Local-energy lower bounds in the ¹S sector of charges −1, −1, +2 with masses 1, 1, 3

Particles 1, 2 and 3 have charges −1, −1, +2 and masses 1, 1, 3, and move in continuous space. The first two are identical, with spin ½. With ħ = 1,
H = p₁²/2 + p₂²/2 + p₃²/6 − 2/r₁ − 2/r₂ + 1/r₁₂,
where r₁ and r₂ are measured from particle 3 and p₃ = −p₁ − p₂.
The ¹S sector has L = 0, even parity and symmetry in the positions of 1 and 2. Its continuum starts at E∞ = −1.5, the 1s energy of the pair (1, 3), whose reduced mass is 0.75. Bound the bottom E₁ of its spectrum from below without knowing any higher level, with gaps relative to the binding energy B = E∞ − E₁.

Bounds and the final range are rounded outwards (lower ends down, upper ends up). Gaps come from the printed numbers.

Barta's inequality. Take φ = exp(−S), which needn't be normalizable. Writing ψ = φf gives ⟨H⟩ = ∫ |φ|² Σᵢ|∇ᵢf|²/(2mᵢ) + ⟨Hφ/φ⟩, so E₁ is at least the infimum of the local energy Hφ/φ = V + Σᵢ(ΔᵢS − |∇ᵢS|²)/(2mᵢ). The poles of the potential V cancel if S's slope in each distance is exactly that pair's reduced mass times its attraction, here 0.75 × 2 and −0.5 × 1. That gives S₀ = 1.5r₁ + 1.5r₂ − 0.5r₁₂ and, with θᵢ the angle at particle i,
Hφ/φ = −3.25 + 0.75 cos θ₁ + 0.75 cos θ₂ − 0.75 cos θ₃.
This is least on a straight line, since a stationary triangle would need all three cosines' coefficients to share a strict sign. With particle 1, 2 or 3 in the middle it is −4, −4 or −1, so E₁ ≥ −4. Dropping the repulsion and p₃² gives −4, which is the same. From above, 154 Hylleraas terms give E₁ ≤ −2.16933, which sets the scale B ≈ 0.6693.

Cubic corrections. Take S = S₀ + P/(ℓ² + r₁² + r₂²) with ℓ = 2, where the cubic P leaves those slopes unchanged wherever two particles meet. Hφ/φ is concave in P, so the best P solves a convex problem. Its terms were dropped one at a time, always the one least missed on a sample of triangles. The table admits them in the reverse order, and gives the best bound so far:
term added | E₁ ≥ | gap/B
r₁₂² | −4 | 2.7
(r₁ + r₂)(r₁r₂ − r₁₂²) | −3.4 | 1.8
(r₁³ + r₂³) | −2.888 | 1.1
r₁₂³ | −2.886 | 1.1
[r₁r₂(r₁ + r₂ − r₁₂) + r₁₂(r₁² + r₂²)/2] | −2.693 | 0.78
(r₁² + r₂²) | −2.644 | 0.71
With all the terms, ℓ = 0.3 gives −2.925, ℓ = 0.7 gives −2.778 and ℓ = 5 gives −2.858.

Certificates. Clearing denominators turns Hφ/φ − E into a polynomial of degree 11, and its Bernstein coefficients are checked to be nonnegative on boxes of size and shape that cover all triangles, however large. With P's coefficients rounded, which can cost a little,
P = 0.99r₁₂² − 0.26(r₁ + r₂)(r₁r₂ − r₁₂²) proves E₁ ≥ −3.42;
P = 0.97r₁₂² − 0.36(r₁³ + r₂³) − 0.12(r₁ + r₂)(r₁r₂ − r₁₂²) proves E₁ ≥ −2.899;
P = 0.37(r₁² + r₂²) + 0.82r₁₂² − 0.7(r₁³ + r₂³) − 0.29r₁₂³ − 0.47(r₁ + r₂)(r₁r₂ − r₁₂²) + 0.56[r₁r₂(r₁ + r₂ − r₁₂) + r₁₂(r₁² + r₂²)/2] proves E₁ ≥ −2.65. On a few triangles, the local energy of S₀ compares as follows with that for the last P, whose three parts use the unrounded slopes:
r₁, r₂, r₁₂ | Hφ/φ for S₀ | S's three slopes | V | terms linear in S | quadratic term | Hφ/φ
0.7, 1.4, 0.7 | −4.00 | 1.47, 1.15, −0.153 | −2.86 | 3.50 | −2.97 | −2.33
0.7, 1.4, 1.4 | −2.59 | 1.47, 1.16, 0.0413 | −3.57 | 3.71 | −2.54 | −2.40
0.7, 1.4, 2.1 | −1.00 | 1.52, 1.20, 0.103 | −3.81 | 3.77 | −2.18 | −2.22
0.7, 3.5, 2.8 | −4.00 | 1.53, 0.702, 0.158 | −3.07 | 3.29 | −2.15 | −1.93
1.4, 2.1, 2.8 | −1.89 | 1.33, 0.965, 0.187 | −2.024 | 1.578 | −2.052 | −2.498
4.2, 5.6, 7 | −2.20 | 1.22, 0.847, 0.139 | −0.690 | 0.444 | −1.688 | −1.934

What holds the cubic bound down at ℓ = 2. The dual optimum (uncertified) is a distribution over the triangles where Hφ/φ is least, here with r₁ ≤ r₂. Each row merges nearby triangles and shows the heaviest:
weight | r₁, r₂, r₁₂
51% | 1.36, 1.36, 2.34
27% | 0.528, 0.528, ≈ 0 (flat)
16% | infinitely large, as ≈ 0 : 1.00 : 1.00 (flat)
5% | ≈ 0, 1.12, 1.12 (flat)
1% | infinitely large, as 1.00 : 1.00 : ≈ 0 (flat)
< 1% | all others

Higher degrees. Take S = S₀ + P/(ℓ² + r₁² + r₂²)ⁿ, with P of degree 2n + 1 and ℓ from a coarse scan:
n | coefficients | ℓ | E₁ ≥ | gap/B | seconds
1 | 6 | 2 | −2.644 | 0.71 | 0.3
2 | 23 | 1 | −2.2534 | 0.13 | 2
3 | 55 | 1 | −2.1854 | 0.024 | 8
4 | 106 | 1 | −2.1727 | 0.0050 | 30
So −2.1727 ≤ E₁ ≤ −2.16933. The binding energy lies between 0.66933 and 0.67270.